18 free fermions in a floor plan of six rectangles

· · A B C
D E F · ·

The lettered columns are 1, 2, 1, 2 and 2 wide, and the rows, from the top, 1 and 3 high. Spinless fermions fill the lowest 18 levels λₙ of the continuum −∇² in their union, which has hard walls. Bound each level and the total energy. What would spin change?

Bounds are rounded outwards (lower ones down, upper ones up). Gaps and percentages come from the printed bounds.

With area 17, the Li–Yau bound on the sum is 2π×18²/17 ≥ 119.7. Cutting the region into rectangles, and freeing each side that isn't entirely wall, lowers every level. A rectangle's levels are π² times the sum of (half-waves/length)² along x and y:

piece | size | hard on | levels/π²
A | 1×1 | left, top | (1/2)² + (1/2)² = 1/2; too high: (1/2)² + (3/2)² = 5/2
BC | 4×1 | right, bottom, top | (1/8)² + 1 = 65/64; (3/8)² + 1 = 73/64; (5/8)² + 1 = 89/64; too high: (7/8)² + 1 = 113/64
DEF | 4×3 | left, right, bottom | (1/4)² + (1/6)² = 13/144; (1/2)² + (1/6)² = 5/18; (1/4)² + (1/2)² = 5/16; (1/2)² + (1/2)² = 1/2; (3/4)² + (1/6)² = 85/144; (1/4)² + (5/6)² = 109/144; (3/4)² + (1/2)² = 13/16; (1/2)² + (5/6)² = 17/18; 1 + (1/6)² = 37/36; 1 + (1/2)² = 5/4; (3/4)² + (5/6)² = 181/144; (1/4)² + (7/6)² = 205/144; (5/4)² + (1/6)² = 229/144; (1/2)² + (7/6)² = 29/18; too high: 1 + (5/6)² = 61/36

Hard partitions raise every level:

piece | size | levels/π²
ABC | 5×1 | (1/5)² + 1 = 26/25; (2/5)² + 1 = 29/25; (3/5)² + 1 = 34/25; (4/5)² + 1 = 41/25; 1 + 1 = 2; too high: (6/5)² + 1 = 61/25
DEF | 4×3 | (1/4)² + (1/3)² = 25/144; (1/2)² + (1/3)² = 13/36; (1/4)² + (2/3)² = 73/144; (3/4)² + (1/3)² = 97/144; (1/2)² + (2/3)² = 25/36; (3/4)² + (2/3)² = 145/144; (1/4)² + 1 = 17/16; 1 + (1/3)² = 10/9; (1/2)² + 1 = 5/4; 1 + (2/3)² = 13/9; (3/4)² + 1 = 25/16; (5/4)² + (1/3)² = 241/144; (1/4)² + (4/3)² = 265/144; 1 + 1 = 2; too high: (5/4)² + (2/3)² = 289/144

Crouzeix–Raviart levels μₙ on triangles of diameter at most h give 1/λₙ ≤ 1/μₙ + (0.1893h)² (Liu). This proves λ₂₂ ≥ 21.7, which lets the Lehmann–Goerisch method turn 21 piecewise polynomial Ritz functions into lower bounds. Level by level, there are four lower bounds and two upper ones:

n | ≥ cut | ≥ enclosing 8×4 box | ≥ Liu | ≥ Lehmann | ≤ Ritz | ≤ partitioned
1 | 0.89 | 0.77 | 1.69 | 1.7033 | 1.7034 | 1.72
2 | 2.74 | 1.23 | 3.51 | 3.5281 | 3.5282 | 3.57
3 | 3.08 | 2.00 | 4.91 | 4.9465 | 4.9466 | 5.01
4 | 4.93 | 2.62 | 6.43 | 6.4939 | 6.4940 | 6.65
5 | 4.93 | 3.08 | 6.69 | 6.7372 | 6.7373 | 6.86
6 | 5.82 | 3.08 | 8.77 | 8.9267 | 8.9269 | 9.94
7 | 7.47 | 3.85 | 9.95 | 10.0630 | 10.0631 | 10.27
8 | 8.01 | 4.47 | 10.27 | 10.3898 | 10.3899 | 10.49
9 | 9.32 | 4.93 | 10.60 | 10.7317 | 10.7318 | 10.97
10 | 10.02 | 5.70 | 10.89 | 11.0136 | 11.0138 | 11.45
11 | 10.14 | 6.16 | 11.82 | 11.9681 | 11.9682 | 12.34
12 | 11.25 | 6.16 | 12.55 | 12.7230 | 12.7232 | 13.43
13 | 12.33 | 6.32 | 13.92 | 14.1052 | 14.1054 | 14.26
14 | 12.40 | 6.93 | 14.62 | 14.8273 | 14.8277 | 15.43
15 | 13.72 | 8.01 | 15.47 | 15.6996 | 15.7003 | 16.19
16 | 14.05 | 8.01 | 16.24 | 16.5085 | 16.5088 | 16.52
17 | 15.69 | 8.17 | 17.48 | 17.7904 | 17.7919 | 18.17
18 | 15.90 | 9.40 | 18.23 | 18.5405 | 18.5431 | 19.74

Below, bracketing sums the cut and partitioned columns, and the finer Liu row and the last row sum theirs. The other rows are separate runs. Rows with a polynomial degree use Lehmann–Goerisch and Ritz, on meshes that are plain or graded towards the re-entrant corners. Liu's totals are compared with the last upper bound.

method | size | total ≥ | total ≤ | gap/upper | time
bracketing | 3 and 2 pieces | 162 | 204 | 21% | –
Liu, h = 0.56 | 430 edges | 163.0 | – | 17% | 50 ms
Liu, h = 0.14 | 7192 edges | 194.0 | – | 1.4% | 0.8 s
degree 2 | 127 functions | no bound, as Ritz value 21 is 23.60 | 209.2 | – | 7 ms
degree 3 | 304 functions | 192.9 | 197.8 | 2.5% | 20 ms
degree 3, graded | 526 functions | 194.0 | 197.5 | 1.8% | 40 ms
degree 5, graded | 2146 functions | 196.6964 | 196.7036 | 0.0037% | 0.1 s

With spin ½, the 18 particles can share orbitals.

up, down | lower | upper | share of the polarized energy
17, 1 | 179.85 | 179.87 | 91%
16, 2 | 165.59 | 165.61 | 84%
15, 3 | 154.03 | 154.04 | 78%
14, 4 | 144.82 | 144.84 | 74%
13, 5 | 136.73 | 136.75 | 70%
12, 6 | 131.56 | 131.57 | 67%
11, 7 | 128.90 | 128.91 | 66%
10, 8 | 127.32 | 127.33 | 65%
9, 9 | 127.04 | 127.05 | 65%